Bottom of the lowest band, from local energies, in a rhombohedral lattice with space group R3̄m

A particle in the infinite continuum has H = −∇² + V, where

V = −0.2 C₁ − 0.1 C₂
C₁ = cos(x + z) + cos(y − z) + cos(x − y − z)
C₂ = cos(x − 2z) + cos(y + 2z) + cos(x − y + 2z)

The coordinates are the phases bᵢ·r of the conventional cell's reciprocal basis, so ∇² = ∂x² + ∂x∂y + ∂y² + 0.75∂z², with energies in units of ħ²b₁²/2m. Reciprocal vectors G = (h, j, l) have integer entries with j + l − h divisible by 3, and |G|² = h² + hj + j² + 0.75l². Bound the least energy E₀, which is measured from V's mean.

Bounds are rounded outwards (lower ones down, upper ones up). Percentages come from the printed numbers.

Term by term, V ≥ v = −(0.2×3 + 0.1×3) = −0.9. To improve on E₀ ≥ −0.9, write H = (∇ + ∇S)†·(∇ + ∇S) + ε, with S real and periodic. Here ε = V + ∇²S − |∇S|² is the local energy of exp(−S). The first term is nonnegative and annihilates exp(−S), so min ε ≤ E₀ ≤ max ε (Barta).

Build S from C₁ and C₂. Each symmetrized wave C below has −∇²C = tC, so its coefficient in ∇Cᵢ·∇Cⱼ is that in CᵢCⱼ times (tᵢ + tⱼ − t)/2.

wave | t | size at most
C₁ | 1.75 | 3
C₂ | 4 | 3
C₃ = cos(2x − y) + cos(x − 2y) + cos(x + y) | 3 | 3
C₄ = cos(2x − z) + cos(2y + z) + cos(2x − 2y + z) | 4.75 | 3
C₅ = cos 3z | 6.75 | 1
C₆ = cos(2x + 2z) + cos(2y − 2z) + cos(2x − 2y − 2z) | 7 | 3
C₇ = [cos(2x − y) + cos(x − 2y) + cos(x + y)] cos 3z | 9.75 | 3
C₈ = cos(x + 4z) + cos(y − 4z) + cos(x − y − 4z) | 13 | 3
C₉ = cos(2x − 4z) + cos(2y + 4z) + cos(2x − 2y + 4z) | 16 | 3

C₁² = 3/2 + C₃ + C₂ + (1/2) C₆, so |∇C₁|² = 21/8 + (1/4) C₃ − (1/4) C₂ − (7/8) C₆
C₁C₂ = C₁ + (1/2) C₄ + (3/2) C₅ + C₇, so ∇C₁·∇C₂ = 2 C₁ + (1/4) C₄ − (3/4) C₅ − 2 C₇
C₂² = 3/2 + C₃ + C₈ + (1/2) C₉, so |∇C₂|² = 6 + (5/2) C₃ − (5/2) C₈ − 2 C₉

For S = s₁C₁ + s₂C₂, ε has mean −2.625 s₁² − 6 s₂², and its terms include C₁ times −0.2 − 1.75 s₁ − 4 s₁s₂ and C₂ times −0.1 − 4 s₂ + 0.25 s₁².

The coefficients −4/35 and −0.025 would make ∇²S cancel V. Tuned for a term-by-term estimate, S = −0.12 C₁ − 0.024 C₂ gives
ε = −0.041256 − 0.00152 C₁ − 0.0004 C₂ − 0.00504 C₃ − 0.00144 C₄ + 0.00432 C₅ + 0.0126 C₆ + 0.01152 C₇ + 0.00144 C₈ + 0.001152 C₉.
The waves add up to at most 0.10966 in size, so E₀ ≥ −0.1510.

Tuned for the true minimum, S = −0.12 C₁ − 0.02 C₂ gives
ε = −0.0402 + 0.0004 C₁ − 0.0164 C₂ − 0.0046 C₃ − 0.0012 C₄ + 0.0036 C₅ + 0.0126 C₆ + 0.0096 C₇ + 0.001 C₈ + 0.0008 C₉.
At (0, 0, π), ε ≈ −0.0900, and subdivision proves −0.0901 ≤ ε ≤ 0.031 everywhere.

Since min ε is concave in S, it can be maximized numerically, and then proved by subdivision. The listed waves join S in order of their terms' sizes in the last ε above. The shortfall is measured from the upper end of −0.0417133 ≤ E₀ ≤ −0.0417132, which Ritz's method and a Schur complement give in 722 fully symmetric functions (the ground state is positive, so it has that symmetry).

waves in S | rounded coefficients of C₁, C₂ | E₀ ≥ | relative shortfall | time
C₁ and C₂ | −0.12, −0.020 | −0.0885 | 112% | 0.1 s
+ C₆, C₇ | −0.12, −0.023 | −0.0584 | 40% | 0.4 s
+ C₃, C₄, C₅ | −0.12, −0.024 | −0.0464 | 11% | 1.1 s
+ C₈, C₉ | −0.12, −0.024 | −0.0448 | 7.4% | 2.4 s
+ 9 more from the previous row's ε | −0.12, −0.024 | −0.04196 | 0.59% | 1.0 s
+ 18 more from the previous row's ε | −0.12, −0.024 | −0.041727 | 0.033% | 1.6 s

Add one wave to C₁ and C₂ and optimize again, for six of the seven others. C₃ with a rounded coefficient of −0.0066 gives E₀ ≥ −0.0858 (removing 5.8% of the shortfall), C₇ with 0.0016 gives −0.0765 (26%) and C₈ with 0.00029 gives −0.0860 (5.3%). C₄, C₅ and C₆ each remove little or nothing.

Second-order perturbation theory gives −0.2²×(3/2)/1.75 − 0.1²×(3/2)/4 ≈ −0.03804, which is provably too high, by about 8.8% of |E₀|.